Choosing moments to bound the energy of p-phenylenediamine in the Hubbard model

The molecule is C₆H₈N₂, with the SMILES Nc1ccc(N)cc1. Its eight heavy atoms, numbered in that order, have one π orbital each, and the eight bonds are 1–2–3–4–5–6, 7–8, 2–8 and 5–7. The Hamiltonian is H = −t Σ hᵢⱼ + Σ εᵢnᵢ + U Σ nᵢ↑nᵢ↓, where hᵢⱼ = Σσ (c†ᵢσ cⱼσ + h.c.) hops along a bond. Here t = 1 and U = 6, so energies are in units of t. The site energy εᵢ is −4.5 on nitrogens 1 and 6, and 0 elsewhere.

E₀ is the lowest energy of this finite lattice model with 10 π electrons. Which of 10 families of constraints raise a lower bound on it most cheaply?

Bounds are rounded outwards (lower ones down, upper ones up). Unless stated otherwise, gaps and percentages come from the printed numbers.

The Hückel levels are −4.738, −4.728, −1.883, −1, −0.824, 1, 1.121 and 2.053, so 10 free electrons close a shell below a gap of 1.824, at a total of −26.35. With the interaction, the best determinant found, which breaks spin symmetry with |n↑ − n↓| up to 0.89, gives E₀ ≤ −8.3756, and a Lanczos vector of spin 0 over 3136 determinants gives E₀ ≤ −9.1013. Their difference, 0.7257, serves as the correlation energy.

A ground state makes the matrix ⟨A†B⟩ positive semidefinite for A, B in any list of operators, and has ⟨A†(Σnᵢ − 10)⟩ = 0, so the least ⟨H⟩ under these conditions is a lower bound. The first list has 1, cᵢσ, nᵢ, nᵢ↑nᵢ↓, cᵢ↑cᵢ↓, the spins Sᵢ and their adjoints. Averaging over spin rotations and the four permutations of the atoms that preserve H leaves 78 unknown moments, and the bound is −14.3438. No state has the optimal moments found. They make atom 2 empty, single and double with probabilities p₀ = 0.000, p₁ = 1.000 and p₂ = 0.000, for which Cauchy–Schwarz limits √(⟨h₁₂⟩² + ⟨h₂₃⟩² + ⟨h₂₈⟩²) to √(8p₁)(√p₀ + √p₂) = 0.00, yet they have √(0.342² + 1.312² + 1.312²) = 1.89.

At atom 2 the equations of motion are
  [c₂↑, H] = −c₁↑ − c₃↑ − c₈↑ + 6n₂↓c₂↑,
  [n₂↓c₂↑, H] = 6n₂↓c₂↑ − (n₂↓c₁↑ − S⁻₂c₁↓ + c†₁↓c₂↑c₂↓) − (n₂↓c₃↑ − S⁻₂c₃↓ + c†₃↓c₂↑c₂↓) − (n₂↓c₈↑ − S⁻₂c₈↓ + c†₈↓c₂↑c₂↓).
They suggest some of these 10 candidates, each taken together with adjoints, spin-rotated images and i ↔ j:
- Hubbard operators: nᵢ↓cᵢ↑ on the 8 atoms
- bond hops: c†ᵢσ cⱼσ′ on the 8 bonds
- spin-dressed electrons: Sᶻᵢcⱼ↑ + S⁻ᵢcⱼ↓ on the 8 bonds
- charge-dressed electrons: nᵢcⱼ↑ on the 8 bonds
- pair-dressed holes: c†ⱼ↓cᵢ↑cᵢ↓ on the 8 bonds
- exchange operators: Sᵢ·Sⱼ on the 8 bonds
- spin twists: Sᵢ×Sⱼ on the 8 bonds
- distant spin dressings: Sᶻᵢcₖ↑ + S⁻ᵢcₖ↓ on the 10 pairs i, k two bonds apart
- three-site density matrices: ρ ⪰ 0 on the 10 connected triples
- four-site density matrices: ρ ⪰ 0 on the 12 connected sets of four

Each round tries every candidate left. The table gives the share of the remaining gap that it closes, and in brackets the moments that it adds. Of those that close at least 2% and a third of the round's largest share, the best per added moment is kept. A row ends when its family is kept. We stop after five rounds. Figures for sets whose bounds aren't printed use unrounded values.

candidate | round 1 | round 2 | round 3 | round 4 | round 5
Hubbard operators | 87% (28)
bond hops | 84% (81) | 4% (76) | 13% (68) | 3% (58) | 16% (25)
spin-dressed electrons | 0% (66) | 56% (84)
charge-dressed electrons | 68% (66) | 29% (84) | 7% (124) | 9% (167) | 16% (75)
pair-dressed holes | 56% (61) | 5% (82) | 4% (122) | 4% (163) | 14% (74)
exchange operators | 0% (36) | 0% (36) | <0.1% (36) | <0.1% (31) | 1% (10)
spin twists | 0% (10) | 0% (10) | 19% (10) | <0.1% (10) | 2% (4)
distant spin dressings | 0% (87) | 18% (103) | 44% (158)
three-site density matrices | 88% (194) | 34% (178) | 29% (149) | 6% (139) | 0% (0)
four-site density matrices | 98% (2455) | 85% (2432) | 84% (2372) | 75% (2301)

round | added | moments | largest block | seconds for the kept set | E₀ ≥ | gap/correlation energy
1 | Hubbard operators | 106 | 6 | 0.09 | −9.7569 | 90%
2 | spin-dressed electrons | 190 | 11 | 0.2 | −9.3904 | 40%
3 | distant spin dressings | 348 | 16 | 0.5 | −9.2641 | 22%
4 | four-site density matrices | 2649 | 20 | 37 | −9.1414 | 5.5%
5 | bond hops | 2674 | 20 | 36 | −9.1350 | 4.6%

The spin-dressed electrons work together with the Hubbard operators: they raise the bound by under 0.001 in round 1, but by 0.3665 in round 2. Once the Hubbard operators are in, the gain from four-site density matrices falls from 5.140 to 0.558. Leaving one family out of the final set multiplies its gap by 2.1 (Hubbard operators), 1.93 (spin-dressed electrons), 1.13 (distant spin dressings), 4.7 (four-site density matrices) and 1.19 (bond hops).

Here are some uncertified moments of the optima found, beside the symmetry-averaged trial state's. Spin correlations are left out where the energy needn't fix them yet.

moment | round 1 | round 2 | round 5 | trial state
⟨n₁⟩ | 1.929 | 1.944 | 1.944 | 1.948
⟨n₂⟩ | 1.026 | 1.026 | 1.026 | 1.024
⟨n₃⟩ | 1.023 | 1.015 | 1.015 | 1.014
⟨n₁↑n₁↓⟩ | 0.929 | 0.944 | 0.944 | 0.948
⟨n₂↑n₂↓⟩ | 0.085 | 0.093 | 0.095 | 0.093
⟨n₃↑n₃↓⟩ | 0.077 | 0.073 | 0.075 | 0.074
⟨h₁₂⟩ | 0.519 | 0.451 | 0.449 | 0.438
⟨h₂₃⟩ | 0.880 | 0.861 | 0.835 | 0.824
⟨h₃₄⟩ | 0.928 | 0.871 | 0.844 | 0.834
⟨S₁·S₂⟩ | – | −0.013 | −0.013 | −0.011
⟨S₂·S₃⟩ | – | −0.420 | −0.362 | −0.363
⟨S₃·S₄⟩ | – | −0.448 | −0.384 | −0.385

The mean occupations per one-electron orbital, each rounded on its own, are:

level | round 1 | round 2 | round 5 | trial state
−4.738 | 1.993 | 1.985 | 1.984 | 1.988
−4.728 | 1.995 | 1.995 | 1.996 | 1.995
−1.883 | 1.829 | 1.761 | 1.726 | 1.724
−1.000 | 1.573 | 1.561 | 1.550 | 1.537
−0.824 | 1.512 | 1.578 | 1.574 | 1.558
1.000 | 0.458 | 0.452 | 0.456 | 0.466
1.121 | 0.437 | 0.421 | 0.438 | 0.448
2.053 | 0.203 | 0.246 | 0.276 | 0.283

With the multipliers checked in interval arithmetic, the families kept give −9.1350 ≤ E₀ ≤ −9.1013.